A quantum dot of 14 unit cubes in two layers

Layer 1:
A B C D
E F G ·
H I · ·

Layer 2:
· J · ·
K L · ·
M N · ·

Layers are stacked along z, with x to the right and y up the page. Bound the lowest eigenvalue λ of the continuum −∇² in the union of A to N, with ψ = 0 on its surface. Where is the coarse lower bound's slack?

Bounds are rounded outwards (lower ones down, upper ones up). Gaps come from the printed bounds.

Enlarging the dot lowers λ, so the enclosing 4×3×2 box gives λ ≥ π²(1/16 + 1/9 + 1/4) ≥ 4.180. The ball of the same volume 14, with a radius just under 1.4952, lies lower too (Faber–Krahn), so λ ≥ π²/1.4952² ≥ 4.414. Along a wall-to-wall chord of length ℓ, the kinetic energy is at least π²/ℓ² per unit probability. Summed over the axis-parallel chords through a point, 1/ℓ² is 1/16 + 1/9 + 1/4 = 61/144 in B; 1/9 + 1/9 + 1/4 = 17/36 in E and F; 1/9 + 1/4 + 1/4 = 11/18 in H, I, L and N; 1/4 + 1/4 + 1/4 = 3/4 in K and M; 1/16 + 1/9 + 1 = 169/144 in A; 1/16 + 1/4 + 1 = 21/16 in C; and no less in D, G and J. So λ ≥ 61π²/144 ≥ 4.180.

A plane section, which costs at least its own lowest level (certified separately), can replace two of the chords. Each cube then pays for its section and for the chord normal to it.

normal | sections and their lower bounds | a cheapest cube | λ ≥
x | BFIJLN 3.56; AEHKM 4.69; CG 12.33; D 19.73 | B: 3.56 + π²/16 | 4.17
y | EFGKL 4.69; HIMN 4.93; ABCDJ 8.03 | E: 4.69 + π²/9 | 5.78
z | ABCDEFGHI 2.69; JKLMN 4.69 | B: 2.69 + π²/4 | 5.15

The inscribed 2×2×2 box EFHIKLMN gives λ ≤ 3π²/4 ≤ 7.403. A better trial state mixes the normalized ground states of three boxes, each extended by zero: u₁ on EFHIKLMN (2×2×2, level 7.403), u₂ on ABCEFG (3×2×1, level 13.44) and u₃ on BFIJLN (1×3×2, level 13.44). Where they overlap, (∫uᵢuⱼ, ∫∇uᵢ·∇uⱼ) is (0.154, 0.170) for u₁u₂; (0.486, 2.94) for u₁u₃; (0.348, 1.63) for u₂u₃. These are rounded to the safe side, and ψ = 10u₁ + 2u₂ + u₃ has ∫ψ² ≥ 122.272 and ∫|∇ψ|² ≤ 879.62, so λ ≤ 7.194.

Hersch's method gives each shared face its own number p, and adds p∫ψ² over that face to the energy on one side and −p∫ψ² on the other, which changes nothing in total. Each cube then separates into intervals with these Robin coefficients at their ends (∞ at walls), and λ is at least the lowest cube's level. The table gives each interval's two coefficients and its ground state, with rounded constants and coordinates measured within the cube, and adds up the exact levels, each rounded down.

cube | x ends: ground state | y | z | level ≥
A | (∞, −1.1): sinh(0.553x) | (−1.8, ∞): sinh(1.68(1−y)) | (∞, ∞): sin(πz) | −0.31 − 2.82 + 9.86 = 6.73
B | (1.1, 2): cos(1.54x − 0.62) | (−1.1, ∞): sinh(0.553(1−y)) | (∞, 1.2): sin(2.09z) | 2.36 − 0.31 + 4.37 = 6.42
C | (−2, 3.6): sinh(1.98(1−x) + 0.62) | (−0.8, ∞): sin(0.759(1−y)) | (∞, ∞): sin(πz) | −3.92 + 0.57 + 9.86 = 6.51
D | (−3.6, ∞): sinh(3.59(1−x)) | (∞, ∞): sin(πy) | (∞, ∞): sin(πz) | −12.93 + 9.86 + 9.86 = 6.79
E | (∞, −0.3): sin(1.35x) | (0.2, 1.8): sin(1.17(1−y) + 0.57) | (∞, 0.4): sin(1.79z) | 1.82 + 1.35 + 3.20 = 6.37
F | (0.3, 2.7): sin(1.33(1−x) + 0.46) | (0.6, 1.1): cos(1.20y − 0.46) | (∞, 0.4): sin(1.79z) | 1.77 + 1.44 + 3.20 = 6.41
G | (−2.7, ∞): sinh(2.67(1−x)) | (∞, 0.8): sin(1.96y) | (∞, ∞): sin(πz) | −7.16 + 3.83 + 9.86 = 6.53
H | (∞, −0.2): sin(1.43x) | (∞, −0.2): sin(1.43y) | (∞, 0): sin(πz/2) | 2.05 + 2.05 + 2.46 = 6.56
I | (0.2, ∞): sin(1.69(1−x)) | (∞, −0.6): sin(1.05y) | (∞, 0): sin(πz/2) | 2.85 + 1.10 + 2.46 = 6.41
J | (∞, ∞): sin(πx) | (−1.8, ∞): sinh(1.68(1−y)) | (−1.2, ∞): sinh(0.790(1−z)) | 9.86 − 2.82 − 0.63 = 6.41
K | (∞, −0.4): sin(1.26x) | (0.4, ∞): sin(1.79(1−y)) | (−0.4, ∞): sin(1.26(1−z)) | 1.59 + 3.20 + 1.59 = 6.38
L | (0.4, ∞): sin(1.79(1−x)) | (0.4, 1.8): cos(1.26y − 0.31) | (−0.4, ∞): sin(1.26(1−z)) | 3.20 + 1.59 + 1.59 = 6.38
M | (∞, 0): sin(πx/2) | (∞, −0.4): sin(1.26y) | (0, ∞): cos(πz/2) | 2.46 + 1.59 + 2.46 = 6.51
N | (0, ∞): cos(πx/2) | (∞, −0.4): sin(1.26y) | (0, ∞): cos(πz/2) | 2.46 + 1.59 + 2.46 = 6.51

Hence λ ≥ 6.37, set by E, which beats the planes' 5.78. Subdividing tightens this. Each row below uses the optimal p on its grid for the lower bound, and Rayleigh–Ritz with piecewise triquadratic functions for the upper one. Graded parts grow as 1:3:5 from both ends.

parts per side | numbers p | functions | lower | upper | gap/upper | time
1 | 21 | 45 | 6.45 | 6.91 | 6.7% | 9 ms
2 equal | 252 | 595 | 6.56 | 6.82 | 3.8% | 40 ms
4 equal | 2352 | 5895 | 6.67 | 6.79 | 1.8% | 0.5 s
4 graded | 2352 | 5895 | 6.701 | 6.780 | 1.2% | 0.6 s
6 graded | 8316 | 21275 | 6.734 | 6.775 | 0.61% | 6.2 s

With undivided cubes, the best p makes all 14 levels equal, and their Lagrange multipliers act as probabilities. On the best trial state the 14 inequalities have a total slack of 6.775 − 6.45 ≈ 0.33. The shares, uncertified, are:

cube | multiplier | trial probability | slack
F | 22.1% | 20.2% | 35.2%
L | 15.5% | 14.8% | 20.6%
E | 13.3% | 13.8% | 16.2%
K | 10.4% | 10.8% | 5.9%
I | 8.0% | 9.6% | 1.4%
N | 7.5% | 8.9% | 0.3%
H | 7.2% | 8.7% | 0.1%
M | 7.3% | 8.3% | 0.7%
B | 4.4% | 2.7% | 8.5%
J | 1.6% | 0.9% | 3.5%
A | 1.2% | 0.7% | 3.5%
G | 1.0% | 0.4% | 3.6%
C | 0.5% | 0.2% | 0.5%
D | <0.1% | <0.1% | <0.1%